Consistent marginals for the spin-½ Heisenberg checkerboard ladder

Each cell n ∈ ℤ has spins aₙ, bₙ, cₙ and dₙ of length ½ (ħ = 1), and

H = Σₙ [aₙ·cₙ + bₙ·dₙ + cₙ·aₙ₊₁ + dₙ·bₙ₊₁ + aₙ·bₙ + cₙ·dₙ + 1.5 (aₙ·dₙ + bₙ·cₙ)].

Bound the ground-state energy per cell, e, by requiring a cluster's density matrix to look translation invariant.

Gaps and percentages come from the printed, rounded numbers, unless stated otherwise.

On the consecutive sites a₁, b₁, c₁, d₁, a₂, b₂, c₂ (written a₁…c₂), sharing each term equally among its copies gives

K = (1/2) (a₁·c₁ + a₂·c₂ + a₁·b₁ + a₂·b₂) + b₁·d₁ + c₁·a₂ + d₁·b₂ + c₁·d₁ + (3/2) a₁·d₁ + (3/4) (b₁·c₁ + b₂·c₂),

whose translates add up to H. The sectors of K begin at −2.7211 for total spin ½ (14 multiplets), −2.111 for 3/2 (14), −0.671 for 5/2 (6) and 2.25 for 7/2 (1). So e ≥ −2.722 (bounds are verified and rounded outwards). Averaged over translations, the true state has the same reduced density matrix (marginal) on a₁b₁c₁ and a₂b₂c₂, and minimizing ⟨K⟩ under that condition raises the bound to −2.592. To see what matters, each row below requires one more operator to have the same mean on all its copies in the cluster. Each was picked for its gain and simplicity, from up to 13 tried at that step.

operator | copies' means in the previous optimal density matrix | e ≥ | part of the full gain so far | lost if only this row is dropped (from unrounded values)
bₙ·cₙ | −0.32, −0.68 | −2.655 | 52% | 78%
aₙ·cₙ | −0.04, −0.32 | −2.623 | 76% | 48%
aₙ·bₙ | 0.03, −0.13 | −2.592 | 100% | 24%

The multipliers of these conditions add terms that cancel between translates. Rounded, they give the certificate

K′ = 0.75 a₁·c₁ + 0.25 a₂·c₂ + b₁·d₁ + c₁·a₂ + d₁·b₂ + 0.75 a₁·b₁ + 0.25 a₂·b₂ + c₁·d₁ + 1.5 a₁·d₁ + 1.25 b₁·c₁ + 0.25 b₂·c₂.

The sectors of K′ begin at −2.5992 for total spin ½, −2.306 for 3/2, −0.657 for 5/2 and 2.25 for 7/2. So e ≥ −2.600. The last row's −2.592 uses the multipliers before rounding, in a separate certificate.

Matrix-product states of bond dimension χ give e ≤ −1.852 (χ = 2), −2.311 (χ = 4), −2.396 (χ = 8), −2.403 (χ = 16) and −2.404 (χ = 32). The best product state found has −1.250, so the correlation energy is about 1.154. The table's three lower bounds impose no condition, equal means for the terms of H, and equal marginals. The gap from the third to −2.404 is given relative to the correlation energy.

best cluster tried of each length | states | no condition | terms of H | marginals | gap | time
a₁…b₂ | 64 | −2.837 | −2.630 | −2.630 | 20% | 0.05 s
a₁…c₂ | 128 | −2.722 | −2.592 | −2.592 | 16% | 0.08 s
a₁…d₂ | 256 | −2.593 | −2.586 | −2.586 | 16% | 0.1 s
a₁…a₃ | 512 | −2.581 | −2.484 | −2.483 | 6.8% | 0.2 s
a₁…b₃ | 1024 | −2.686 | −2.454 | −2.453 | 4.2% | 0.4 s
a₁…c₃ | 2048 | −2.550 | −2.454 | −2.453 | 4.2% | 1 s
b₁…a₄ | 4096 | −2.586 | −2.423 | −2.421 | 1.5% | 6 s

Hence −2.421 ≤ e ≤ −2.404. The lower bound comes from the marginals on b₁…a₄, by a separate certificate that is not printed. On b₁…a₄, operators outside H close 11% of the gap left at −2.423.

uncertified mean | optimum on 7 spins | on 12 | trial state
aₙ·cₙ | 0.037 | −0.001 | 0.002
bₙ·dₙ | 0.039 | −0.001 | 0.002
cₙ·aₙ₊₁ | −0.422 | −0.222 | −0.178
dₙ·bₙ₊₁ | −0.351 | −0.222 | −0.178
aₙ·bₙ | −0.097 | −0.009 | −0.005
cₙ·dₙ | −0.049 | −0.008 | −0.005
aₙ·dₙ | −0.609 | −0.652 | −0.681
bₙ·cₙ | −0.556 | −0.652 | −0.681

The optimum has entropy 1.31 bits on a₁…c₂ but 1.97 on a₁b₁c₁, a drop that no translation-invariant state can have. On b₁…a₄ the drop is 0.36 bits.

With coefficient g on O = aₙ·dₙ + bₙ·cₙ, equal marginals within a₁…c₃ and freshly optimized trial states with χ ≤ 16 give:

g | e ≥ | e ≤ | product state | gap | ⟨O⟩ at the optimum | in the trial state
0.375 | −2.183 | −2.162 | −1.313 | 2.5% | 0.385 | 0.363
0.75 | −2.065 | −2.053 | −1.125 | 1.3% | 0.200 | 0.188
1.5 | −2.453 | −2.403 | −1.250 | 4.3% | −1.258 | −1.364
2.25 | −3.485 | −3.469 | −1.625 | 0.87% | −1.434 | −1.452
3 | −4.5761 | −4.5682 | −2.0000 | 0.31% | −1.469 | −1.475